Ground state of 3 logarithmic charges on the interval (−2, 3) beside 3 fixed charges

3 classical unit charges move on the interval (−2, 3), with the pair energy −ln|x − x′|. Each also has the energy U(x) = −ln|x + 2| − (3/2) ln|x| − 5 ln|x − 3|, from a charge 1 fixed at −2, a charge 3/2 fixed at 0 and a charge 5 fixed at 3. Find the lowest energy E₀, and how many charges lie on each side of 0.

Bounds, including the cost of any other n, are rounded outwards (lower ones down, upper ones up). Gaps come from the printed bounds.

With the order fixed, and the number n of charges left of 0, every term is convex, so the energy lies above its tangent plane and a stationary point is that sector's minimum. Following Stieltjes, let y = Π(x − x_i). The force on x_i from the other mobile charges is y″/(2y′), and must equal U′ = −1/(x + 2) − (3/2)/x − 5/(x − 3). So (x³ − x² − 6x)y″ + (15x² + 11x − 18)y′ vanishes at all 3 zeros of y, and is a multiple of y. The leading power fixes the factor as 51x + λ, with λ still free.

Moving 51xy to the left leaves a tridiagonal eigenvalue problem for λ:
1 ↦ −51x
x ↦ −36x² + 11x − 18
x² ↦ −19x³ + 20x² − 48x
x³ ↦ 27x³ − 90x²
The leading minors of λ minus this matrix, by the three-term recursion, are
λ
λ² − 11λ − 918
λ³ − 31λ² − 2426λ + 18360
λ⁴ − 58λ³ − 3299λ² + 102672λ + 1074060

The last has 4 real roots. Each gives a y with a different n, as isolating its zeros in interval arithmetic shows, so every sector is covered. Σx and E use the unrounded zeros.
λ | Σx | zeros | n | E, at least
−47.35 | −3.913 | −1.804, −1.365, −0.744 | 3 | −19.6271
−8.527 | −1.87 | −1.75, −1.17, 1.05 | 2 | −20.242484
32.82 | 0.306 | −1.64, 0.59, 1.356 | 1 | −17.7383
81.056 | 2.845 | 0.362, 0.902, 1.581 | 0 | −11.7083
Each sector attains its E, so −20.242484 ≤ E₀ ≤ −20.242483, with n = 2. Any other n costs at least 0.61 more. For n = 2, y ≈ x³ + 1.870x² − 1.018x − 2.150.

Cluster bounds, for comparison. Averaging over all subsets of m charges, E is 6/(m(m − 1)) times the mean energy of a subset in the weaker field tU, with t = (m − 1)/2. The same equation gives a subset's minimum. The last column is the gap per pair, relative to the unit coupling.
m | t | best positions | minimum | factor | lower bound | gap
2 | 1/2 | −1.636, 1.03 | −6.95063 | 3 | −20.852 | 20%